Bounds on the pair-binding energy of a 12-site piece of the triangular lattice in the attractive Hubbard model

The sites, with one orbital each, lie on a triangular grid:

   1
 2   3   4   5
       6       7   8
         9  10  11
              12

The 17 nearest-neighbour bonds are 1–2–3–4–5, 7–8, 9–10–11–12, 1–3, 3–6, 4–6, 5–7, 6–9, 7–10, 7–11, 8–11 and 10–12. The Hamiltonian is H = −t Σ hᵢⱼ + U Σ nᵢ↑nᵢ↓, where hᵢⱼ = Σσ (c†ᵢσ cⱼσ + h.c.) hops along a bond. Here t = 1 and U = −6, so energies are in units of t.

E(N) is the lowest energy of this finite lattice model with N electrons and any spin. We bound Δ = E(12) + E(10) − 2E(11).

Bounds are rounded outwards (lower ones down, upper ones up). Differences and percentages come from the printed numbers.

The one-electron levels are −3.1387, −2.6466, −1.3344, −1.1935, −0.2950, −0.1371, 1 (twice), 1.2950, 1.4852, 1.7717 and 2.1935, so 11 free electrons leave an open shell, with one in the orbital at −0.1371. Site by site, the frontier orbital is (0.22, 0.22, −0.19, −0.23, 0.39, −0.23, 0.29, −0.31, 0.39, 0.29, −0.33, −0.31) at −0.1371.

energy | N = 10 | N = 11 | N = 12 | second difference
free electrons | −17.2164 | −17.3535 | −17.4906 | 0.0000
least interaction energy | −30 | −30 | −36 | −6
best determinant found (upper bounds) | −34.768 | −36.225 | −40.555 | −2.873
Lanczos vector (upper bounds) | −36.653 | −38.359 | −42.582 | −2.517

The Lanczos vectors have spins 0, 1/2 and 0. To prove Δ < 0, a lower bound on E(11) must exceed the mean of its neighbours' upper bounds, −39.6175. For each N we minimize ⟨H⟩ over moments for which ⟨A†B⟩ is a positive semidefinite matrix and ⟨A†(Σnᵢ − N)⟩ = 0, averaging over the four permutations of the sites that preserve H, and verify the dual solution in interval arithmetic. For N = 11 every multiplet has a member with total Sᶻ = ½, so that is fixed too. Rung 0 draws A and B from 1, cᵢσ, nᵢ, nᵢ↑nᵢ↓, cᵢ↑cᵢ↓ and the spins Sᵢ, and each later rung adds a family, all together with adjoints, spin-rotated images and i ↔ j.

rung | added | most moments | seconds | E(10) ≥ | E(11) ≥ | E(12) ≥ | Δ ≥ | Δ ≤
0 | – | 422 | 0.3 | −47.217 | −47.354 | −53.491 | −23.990 | 15.473
1 | nᵢ↓cᵢ↑ on the 12 sites | 604 | 0.4 | −37.985 | −40.187 | −44.126 | −5.393 | 1.139
2 | c†ⱼ↓cᵢ↑cᵢ↓ on the 17 bonds | 1590 | 3.6 | −37.810 | −39.782 | −43.759 | −4.851 | 0.329
3 | nᵢcⱼ↑ on the 17 bonds | 3192 | 17 | −37.066 | −39.175 | −42.995 | −3.343 | −0.885

Rung 3 is the first to prove Δ < 0, so no chemical potential makes N = 11 the ground state. Moving one electron between two separate copies that hold 11 each lowers their total energy by 0.885 to 3.343. The last brackets on the three energies are 0.413, 0.816 and 0.413 wide, which makes that on Δ 2.458 wide, or 98% of the trial states' |Δ|.

Rung 2 gives these bounds when it is told less about the sector. With only the mean number fixed, it admits an equal mixture of 10 and 12 electrons, so no list of operators could prove Δ < 0.

rung 2 with | E(10) ≥ | E(11) ≥ | E(12) ≥ | Δ ≥ | Δ ≤
no condition on Sᶻ | −37.810 | −40.880 | −43.759 | −4.851 | 2.525
only ⟨Σnᵢ⟩ = N | −37.811 | −40.881 | −43.759 | −4.852 | 2.527

These are some of the last rung's uncertified moments, with the symmetry-averaged trial states' in brackets.

moment | N = 10 | N = 11 | N = 12
⟨n₁⟩ | 0.757 (0.765) | 0.788 (0.761) | 0.874 (0.860)
⟨n₃⟩ | 0.717 (0.660) | 0.806 (0.728) | 0.761 (0.714)
⟨n₄⟩ | 0.867 (0.898) | 0.869 (0.812) | 0.932 (0.905)
⟨n₅⟩ | 1.081 (1.041) | 1.245 (1.343) | 1.370 (1.540)
⟨n₇⟩ | 0.788 (0.779) | 0.807 (0.702) | 0.830 (0.730)
⟨n₈⟩ | 0.825 (0.881) | 1.051 (1.231) | 1.288 (1.296)
⟨n₁₁⟩ | 0.647 (0.614) | 0.673 (0.576) | 0.653 (0.625)
Σ⟨nᵢ↑nᵢ↓⟩ | 4.092 (4.099) | 4.346 (4.238) | 5.106 (5.099)

Around other electron numbers, rung 2 gives:

N | E(N) ≥ | E(N) ≤ | Δ ≥ | trial Δ | Δ ≤
7 | −27.073 | −25.743 | – | – | –
8 | −31.315 | −30.355 | −0.013 | 2.781 | 4.701
9 | −33.650 | −32.186 | −4.753 | −2.636 | 0.292
10 | −37.810 | −36.653 | −0.126 | 2.761 | 5.075
11 | −39.782 | −38.359 | −4.851 | −2.517 | 0.329
12 | −43.759 | −42.582 | −0.102 | 2.835 | 5.189
13 | −45.484 | −43.970 | −4.976 | −2.602 | 0.426
14 | −49.157 | −47.960 | −0.345 | 2.688 | 5.082
15 | −50.781 | −49.262 | – | – | –